An SU(N) antiferromagnet on a sawtooth ring of four triangles

Each site has one of N colours A, B, …, and Pᵢⱼ swaps two sites. Enclose the lowest eigenvalue E₀ of
  (a) H = 3P₁₂ + P₁₃ + P₁₇ + 3P₁₈ + 3P₂₃ + 3P₃₄ + P₃₅ + 3P₄₅ + 3P₅₆ + P₅₇ + 3P₆₇ + 3P₇₈, with N = 4
  (b) H = P₁₂ + 2P₁₃ + 2P₁₇ + P₁₈ + P₂₃ + P₃₄ + 2P₃₅ + P₄₅ + P₅₆ + 2P₅₇ + P₆₇ + P₇₈, with N = 3
  (c) H = 2P₁₂ + 2P₁₃ + 3P₁₇ + 2P₁₈ + 2P₂₃ + 2P₃₄ + 3P₃₅ + 4P₄₅ + 2P₅₆ + 2P₅₇ + 2P₆₇ + 4P₇₈, with N = 3
  (d) H = 2P₁₂ + 2P₁₃ + P₁₇ + 2P₁₈ + P₂₃ + P₃₄ + 2P₃₅ + 2P₄₅ + 2P₅₆ + P₅₇ + P₆₇ + P₇₈, with N = 3

Bounds are rounded outwards (lower ones down, upper ones up). Percentages come from the rounded numbers as printed.

(a) Each swap is ±1, so E₀ ≥ −28. A group of sites is classified by Young diagrams of at most N rows, written by their row lengths. The sum of the swaps of a new site with the group equals the content of the new box, its column minus its row (Jucys and Murphy). Too few colours forbid the lowest contents. Split H into the left sides of
  P₁₂ + P₁₃ + P₁₇ + P₁₈ ≥ −3: site 1's box has content at least 1 − N = −3
  P₃₅ + P₄₅ + P₅₆ + P₅₇ ≥ −3: site 5's box has content at least −3
  2P₁₂ + 2P₁₈ + 3P₂₃ + 3P₃₄ + 2P₄₅ + 2P₅₆ + 3P₆₇ + 3P₇₈ ≥ −20
The shared terms add up: 2 + 1 = 3 for P₁₂, P₁₈, P₄₅, P₅₆. So E₀ ≥ −26.

For an upper bound, take the antisymmetric states of colours ABCD on sites 1, 2, 3 and 4; ABCD on sites 5, 6, 7 and 8. A swap is −1 within a group, and between groups its mean is the chance that the two colours agree. So ⟨H⟩ = 3·(−1) − 1 + 1/4 + 3·(1/4) + 3·(−1) + 3·(−1) + 1/4 + 3·(1/4) + 3·(−1) − 1 + 3·(−1) + 3·(−1) = −18.

Hence −26 ≤ E₀ ≤ −18, a gap of 32% of the trial energy's depth below the spectrum's mean (at 7).

(b) Each swap is ±1, so E₀ ≥ −16. Split H into the left sides of
  P₁₂ + P₁₃ + P₁₇ + P₁₈ ≥ −2: site 1's box has content at least −2
  P₁₃ + P₂₃ + P₃₄ + P₃₅ ≥ −2: site 3's box has content at least −2
  P₃₅ + P₄₅ + P₅₆ + P₅₇ ≥ −2: site 5's box has content at least −2
  P₁₇ + P₅₇ + P₆₇ + P₇₈ ≥ −2: site 7's box has content at least −2
Here 1 + 1 = 2 for P₁₃, P₁₇, P₃₅, P₅₇. So E₀ ≥ −8.

For an upper bound, take the antisymmetric states of colours ABC on sites 1, 7 and 8; B on site 2; ABC on sites 3, 4 and 5; A on site 6. So ⟨H⟩ = 1/3 + 2·(1/3) + 2·(−1) − 1 + 1/3 − 1 + 2·(−1) − 1 + 1/3 + 2·(1/3) + 1/3 − 1 = −16/3 ≤ −5.3333.

Hence −8 ≤ E₀ ≤ −5.3333, a gap of 25% of the trial energy's depth below the spectrum's mean (at 16/3). Numerically (uncertified) E₀ ≈ −7.6654, so the upper bound has 87% of the slack.

(c) Each swap is ±1, so E₀ ≥ −30. Split H into the left sides of
  2(P₁₂ + P₁₃ + P₁₇ + P₁₈) ≥ −4: site 1's box has content at least −2
  2(P₂₃ + P₃₄ + P₃₅) ≥ −4: site 3's box has content at least −2
  P₃₅ + P₄₅ + P₅₆ ≥ −2: site 5's box has content at least −2
  P₄₅ + P₅₆ + P₅₇ ≥ −2: site 5's box has content at least −2
  P₁₇ + P₆₇ + P₇₈ ≥ −2: site 7's box has content at least −2
  P₅₇ + P₆₇ + P₇₈ ≥ −2: site 7's box has content at least −2
  2P₄₅ + 2P₇₈ ≥ −4
Here 2 + 1 + 1 = 4 for P₄₅, P₇₈; 2 + 1 = 3 for P₁₇, P₃₅; 1 + 1 = 2 for P₅₆, P₅₇, P₆₇. So E₀ ≥ −20.

For an upper bound, take the antisymmetric states of colours ABC on sites 1, 7 and 8; AC on sites 2 and 6; ABC on sites 3, 4 and 5. So ⟨H⟩ = 2·(1/3) + 2·(1/3) + 3·(−1) + 2·(−1) + 2·(1/3) + 2·(−1) + 3·(−1) + 4·(−1) + 2·(1/3) + 2·(1/3) + 2·(1/3) + 4·(−1) = −14.

Hence −20 ≤ E₀ ≤ −14, a gap of 25% of the trial energy's depth below the spectrum's mean (at 10). Numerically E₀ ≈ −16.5257, so the lower bound has 58% of the slack.

(d) Each swap is ±1, so E₀ ≥ −18. Split H into the left sides of
  P₁₂ + P₁₃ + P₁₈ ≥ −2: site 1's box has content at least −2
  P₁₂ + P₁₇ + P₁₈ ≥ −2: site 1's box has content at least −2
  P₁₃ + P₂₃ + P₃₄ ≥ −2: site 3's box has content at least −2
  2(P₃₅ + P₄₅ + P₅₆) ≥ −4: site 5's box has content at least −2
  P₅₇ + P₆₇ + P₇₈ ≥ −2: site 7's box has content at least −2
Here 1 + 1 = 2 for P₁₂, P₁₃, P₁₈. So E₀ ≥ −12.

For an upper bound, take the antisymmetric states of colours ABC on sites 1, 2 and 8; ABC on sites 3, 4 and 5; AC on sites 6 and 7. So ⟨H⟩ = 2·(−1) + 2·(1/3) + 1/3 + 2·(−1) + 1/3 − 1 + 2·(−1) + 2·(−1) + 2·(1/3) + 1/3 − 1 + 1/3 = −22/3 ≤ −7.3333.

Hence −12 ≤ E₀ ≤ −7.3333, a gap of 35% of the trial energy's depth below the spectrum's mean (at 6). Numerically E₀ ≈ −9.1597, so the lower bound has 61% of the slack.